Bounds from closed walks for the attractive Hubbard model on the tetragonal lattice of chains at n = 1

Spin-½ electrons move on an infinite three-dimensional lattice. The bond vectors, in the lattice basis, are of two types:
  α (chains): (1,0,0), with t = 1
  β (between chains): (0,1,0), (0,0,1), with t = 0.7
Each site has six bonds.

  H = −Σ_bonds t T_ij + Σ_sites U d_i,

with T_ij = Σ_σ (c†_iσ c_jσ + h.c.), n_i = n_i↑ + n_i↓ and d_i = n_i↑ n_i↓. Here U = −2. There is n = 1 electron per site, and e is the ground-state energy per site. What do closed walks prove about e and ⟨d⟩?

Bounds are rounded outwards (lower ones down, upper ones up). Gaps come from the printed bounds.

The Langer–Mattis bound. The lattice is bipartite, so averaging over particle–hole conjugation makes every ⟨n_iσ⟩ = ½. Then b_iσ = (2n_i,−σ − 1)c_iσ has {b, b†} = 1 and ⟨{c, b†}⟩ = 0, so c and b obey Pauli's principle as two orbitals would. Since d = (c†b + b†c)/4 + n_σ/2, H is quadratic in them apart from U/4 per site, and a level ε of the hopping matrix gives the block [[ε, −0.25], [−0.25, 0]] for each spin. Filling the negative levels gives
  e ≥ −0.5 − avg √(ε² + 0.25),
where avg is the mean over that matrix's spectrum. The Fermi sea in a staggered potential ±Δ, averaged over its sign, has ⟨d_i⟩ = ¼ + m_i², m_i being its staggered shift of ⟨n_i↑⟩. With |U|m² ≥ 2Δm − Δ²/|U|,
  e ≤ −0.5 + Δ²/2 − avg √(ε² + Δ²).

The band is ε = −2 cos k₁ − 1.4 cos k₂ − 1.4 cos k₃. Let w count the walks of j steps to each site, weighted by the product of their t. Then Σw², averaged over the start, is M_2j = avg ε^2j.
  From the origin, by j:
    1: 1 on (−1,0,0), (1,0,0); 0.7 on (0,−1,0), (0,0,−1), (0,0,1), (0,1,0). Σw² = 3.96.
    2: 3.96 on (0,0,0); 1.4 on (−1,−1,0), (−1,0,−1), (−1,0,1), (−1,1,0), (1,−1,0), (1,0,−1), (1,0,1), (1,1,0); 1 on (−2,0,0), (2,0,0); 0.98 on (0,−1,−1), (0,−1,1), (0,1,−1), (0,1,1); 0.49 on (0,−2,0), (0,0,−2), (0,0,2), (0,2,0). Σw² = 38.1636.
    3: 8.88 on (−1,0,0), (1,0,0); 7.287 on 4 sites; 2.94 on 8 sites; 2.1 on 8 sites; 1.47 on 8 sites; 1.029 on 8 sites; 1 on (−3,0,0), (3,0,0); 0.343 on 4 sites. Σw² = 502.7676.
    4: 38.1636 on (0,0,0); 20.748 on 8 sites; 17.5224 on 4 sites; 15.76 on (−2,0,0), (2,0,0); 9.7216 on 4 sites; 5.88 on 8 sites; 4.116 on 16 sites; 2.94 on 8 sites; 2.8 on 8 sites; 1.4406 on 4 sites; 1.372 on 8 sites; 1 on (−4,0,0), (4,0,0); 0.9604 on 8 sites; 0.2401 on 4 sites. Σw² ≈ 7715.7.
Carried on to j = 6, this gives M_2 = 3.96, M_4 = 38.1636, M_6 = 502.7676, M_8 ≈ 7715.7, M_10 ≈ 129240 and M_12 ≈ 2290200. Numbers marked ≈ are rounded from exact fractions, which the later steps use.

In x = ε², the square root has negative even derivatives and positive odd ones. So Gauss's quadrature overestimates its mean, and Radau's, with an extra node at x = 0, underestimates it.
  One Gauss node, at M_2: e ≥ −0.5 − √(3.96 + 0.25) ≥ −2.5519.
  One Radau node, at M_4/M_2 ≈ 9.63727 with weight M_2²/M_4 ≈ 0.410905, and Δ = 0.7: −0.5 + 0.245 − (0.589095) × 0.7 − (0.410905)√(9.63727 + 0.49) gives e ≤ −1.9750.
More nodes are zeros of the orthogonal polynomials P_(j+1) = εP_j − a_j P_(j−1), with a_j = 3.96, 1249/220, ≈6.0037, ≈5.6254, ≈5.7494, ≈5.8549. An equation with ≈ has rounded coefficients, and the nodes solve the exact one. Each sum is of weight × square root, and its bound is certified from unrounded values.
  Gauss, to M_6: x² − 15.641x + 23.775 ≈ 0 at 1.70612 and 13.93482; 0.81569 × 1.39861 + 0.18431 × 3.76627 ≈ 1.83499, so e ≥ −2.3350.
  Radau, to M_8, Δ = 0.54: x² − 21.266x + 77.988 ≈ 0 at 4.71065 and 16.55570; 0.40951 × 0.54000 + 0.49100 × 2.23657 + 0.09949 × 4.10455 ≈ 1.72765, so e ≤ −2.0818.
  Gauss, to M_10: x³ − 27.016x² + 167.91x − 136.69 ≈ 0 at 0.95583, 7.85552 and 18.20436; 0.65517 × 1.09810 + 0.28444 × 2.84702 + 0.06039 × 4.29585 ≈ 1.78867, so e ≥ −2.2887.
  Radau, to M_12, Δ = 0.47: x³ − 32.871x² + 292.43x − 593.3 ≈ 0 at 2.878975, 10.660643 and 19.331002; 0.315165 × 0.470000 + 0.472786 × 1.760646 + 0.173033 × 3.298718 + 0.039016 × 4.421753 ≈ 1.723843, so e ≤ −2.1133.
Walks of 16 steps give −2.2723 ≤ e ≤ −2.1262, and of 24 steps give −2.2626 ≤ e ≤ −2.1361, and of 32 steps give −2.2603 ≤ e ≤ −2.1393, in 0.1 s. By Radau's rule the lower formula is at most −2.2586.

Anderson's bound instead spreads one cell of H − μN over equivalent terms of an operator h on the sites 011 101 110 111 112 211, numbered from 1, and takes its lowest level over all particle numbers. Sites are named by position, so 100 is the site at (1,0,0). The best weights, at μ = −1, round to
  h = −(T_14 + T_46)/2 − 1.4(T_24 + T_34 + T_45)/3 − 2 d_4 + n_4.
With 0, 1, 2, … electrons the lowest levels are about 0.00, −0.68, −1.705, −1.705, −1.705, −1.705, −1.705, −1.705, −1.705, −1.705, −1.705, −0.68, 0.00. The proved minimum gives e ≥ −1.7053 − 1 = −2.7053.
Below, U varies, and the best bounds' gap is relative to U/2 minus the upper bound.
U | Langer–Mattis | cluster | upper bound | gap
−0.5 | −1.7773 | −2.2766 | −1.7410 | 2.4%
−1 | −1.9263 | −2.4124 | −1.8706 | 4.1%
−2 | −2.2603 | −2.7053 | −2.1393 | 11%
−4 | −3.0182 | −3.3693 | −2.7876 | 29%
−8 | −4.7217 | −4.9341 | −4.4588 | 57%
The cluster is better in no row. At large |U| the two formulas tend to U/2 − 7.92/|U| and U/2 − 3.96/|U|.

Thus, at U = −2, −2.2603 ≤ e ≤ −2.1393. The lower bound comes from walks of 32 steps, by a separate certificate that is not shown. Since e is concave in U with slope ⟨d⟩, the chord to U = 0 gives ⟨d⟩ ≥ (−1.6439 + 2.1393)/2 ≥ 0.247, no better than the obvious ¼, and that to U = −8 gives ⟨d⟩ ≤ (−2.1393 + 4.7217)/6 ≤ 0.431. The bound −1.6439 at U = 0 is from the same Gauss rule. Uncertified, the 32-step lower bound's slope is 0.353, and a mean-field state with about the energy of the upper bound has 0.274.